Is there a gap in a chain of 4 species with biased exchange?

Each site of an infinite chain has the states |0⟩, |1⟩, |2⟩, |3⟩, and H = Σhᵢ, where hᵢ acts on 2 consecutive sites as P₁ + P₂ + P₃ + P₄ + P₅ + P₆, with orthogonal projectors on
P₁: |01⟩ − 2|10⟩
P₂: |02⟩ − 2|20⟩
P₃: |03⟩ − 3|30⟩
P₄: |12⟩ − 2|21⟩
P₅: 2|13⟩ − 3|31⟩
P₆: |23⟩ − 2|32⟩
Bound Δ, the infimum of the positive spectrum over all finite defects and domain walls between zero-energy states.

All bounds are rounded outwards (lower ones down, upper ones up). The factor after “at least” comes from the printed bounds, and is rounded down.

The moves conserve the counts N(1), N(2) and N(3). Up to period 3, the repeating patterns on which no term acts are 0, 1, 2 and 3.

Upper bounds. H maps a finite defect in such patterns only to other shapes and positions of it, and any positive level among these is at least Δ (z is the Bloch phase per step, tried at ±1). A search of hundreds of defects for low levels gave these examples:
- …000 3 000… only hops, in steps of 1. On it 10H = 10 − 3z − 3z⁻¹. At z = 1 this is 2/5.
- …000 1 000… only hops, in steps of 1. On it 5H = 5 − 2z − 2z⁻¹. At z = 1 this is 1/5.
- …111 3 111… only hops, in steps of 1. On it 13H = 13 − 6z − 6z⁻¹. At z = 1 this is 1/13.

On 3 sites, h₁+h₂ splits the strings on which it acts into connected classes. Those with the lowest nonzero levels are:
001 010 100 (and 7 more with this spectrum): [[1,−2,0], [−2,5,−2], [0,−2,4]]/5, eigenvalues 0, 3/5, 7/5
012 021 102 120 201 210: [[2,−2,−2,0,0,0], [−2,5,0,0,−2,0], [−2,0,5,−2,0,0], [0,0,−2,5,0,−2], [0,−2,0,0,5,−2], [0,0,0,−2,−2,8]]/5, eigenvalues 0, 3/5 (×2), 7/5 (×2), 2
013 031 103 130 301 310: [[66,−60,−52,0,0,0], [−60,103,0,0,−39,0], [−52,0,117,−39,0,0], [0,0,−39,157,0,−60], [0,−39,0,0,143,−52], [0,0,0,−60,−52,194]]/130, characteristic polynomial x(x − 2)(325x² − 650x + 289)², eigenvalues 0, (65 − 6√13)/65 (×2), (65 + 6√13)/65 (×2), 2
113 131 311 (and 1 more with this spectrum): [[4,−6,0], [−6,13,−6], [0,−6,9]]/13, eigenvalues 0, 7/13, 19/13
123 132 213 231 312 321: [[26,−26,−26,0,0,0], [−26,72,0,0,−30,0], [−26,0,72,−30,0,0], [0,0,−30,58,0,−26], [0,−30,0,0,58,−26], [0,0,0,−26,−26,104]]/65, characteristic polynomial x(x − 2)(325x² − 650x + 252)², eigenvalues 0, (65 − √949)/65 (×2), (65 + √949)/65 (×2), 2

Lower bounds. Let εₘ be the least nonzero level of m consecutive terms with open ends. Terms more than 1 apart commute, so their products are ≥ 0, and ‖h‖ ≤ 1. Squaring the block and adding its translates, as Knabe did, then gives Δ ≥ (mεₘ − 1)/(m − 1). Gosset and Mozgunov's weights j(m + 1 − j) on the terms give (35/32)(ε₅ − 1/7) at m = 5. A semidefinite program also finds a γ for which H² − γH splits into positive m-term pieces and positive distant products, so Δ ≥ γ.
m | largest matrix | εₘ ≥ | in the class of | Knabe | Gosset–Mozgunov | unknowns in the program | γ | seconds
2 | 6 | 0.5260 | 123 | 0.052 | 0.052 | 6 | 0.0769230 | 0.06
3 | 24 | 0.3367 | 1123 | 0.00505 | 0.0509 | – | not run | 0.03
4 | 60 | 0.2454 | 11123 | none | 0.0540 | – | not run | 0.07
5 | 180 | 0.1949 | 111123 | none | 0.0569 | – | not run | 0.3

A short certificate, checked exactly, is M = {h₁,h₂} + ΣᵢΣ_P aᵢ(P) Pᵢ ≥ 0, where h = ΣP:
projector | a₁, a₂ | 1 − Σa
P₁, P₂, P₃ | 1/2, 11/26 | 1/13
P₄ | 3/5, 21/65 | 1/13
P₅ | 6/13, 6/13 | 1/13
P₆ | 1/3, 23/39 | 1/13
The anticommutators have total weight 1 at distance 1, as in H², and farther terms commute and have products ≥ 0. So the translates of M add up to at most H² − (1/13)H, and Δ ≥ 1/13. On the tightest classes of connected states on which a term acts, M is
001 010 100 (and 3 more with this spectrum): [[55,−162,104], [−162,493,−338], [104,−338,260]]/650, characteristic polynomial x(32500x² − 40400x + 1407), eigenvalues 0, 0.0359, 1.21
012 021 102 120 201 210: [[159,−188,−234,104,104,0], [−188,441,104,0,−390,104], [−234,104,523,−370,0,104], [104,0,−370,506,104,−572], [104,−390,0,104,523,−526], [0,104,104,−572,−526,1364]]/650, eigenvalues 0, 0.00845, 0.0359, 1.16, 1.21, …
013 031 103 130 301 310: eigenvalues 0, 0.0842, 0.0961, 1.06, 1.08, …
023 032 203 230 302 320: [[1162,−1388,−1248,468,468,0], [−1388,2659,624,0,−1755,468], [−1248,624,2349,−1665,0,468], [468,0,−1665,3149,624,−3172], [468,−1755,0,624,3489,−3312], [0,468,468,−3172,−3312,7352]]/3900, eigenvalues 0, 0.0967, 0.142, 1.02, 1.11, …
112 121 211 (and 1 more with this spectrum): [[21,−68,52], [−68,227,−182], [52,−182,156]]/325, characteristic polynomial x(8125x² − 10100x + 231), eigenvalues 0, 0.0233, 1.22
113 131 311 (and 1 more with this spectrum): [[24,−60,36], [−60,150,−90], [36,−90,54]]/169, eigenvalues 0 (×2), 228/169
123 132 213 231 312 321: eigenvalues 0, 0.0101, 0.0154, 1.43, 1.44, …
223 232 322 (and 1 more with this spectrum): [[115,−308,156], [−308,837,−442], [156,−442,260]]/975, characteristic polynomial x(24375x² − 30300x + 749), eigenvalues 0, 0.0252, 1.22

The certificate meets the last defect's level, so Δ = 1/13 exactly. The level ε₅ exceeds Δ by a factor of at least 2.5.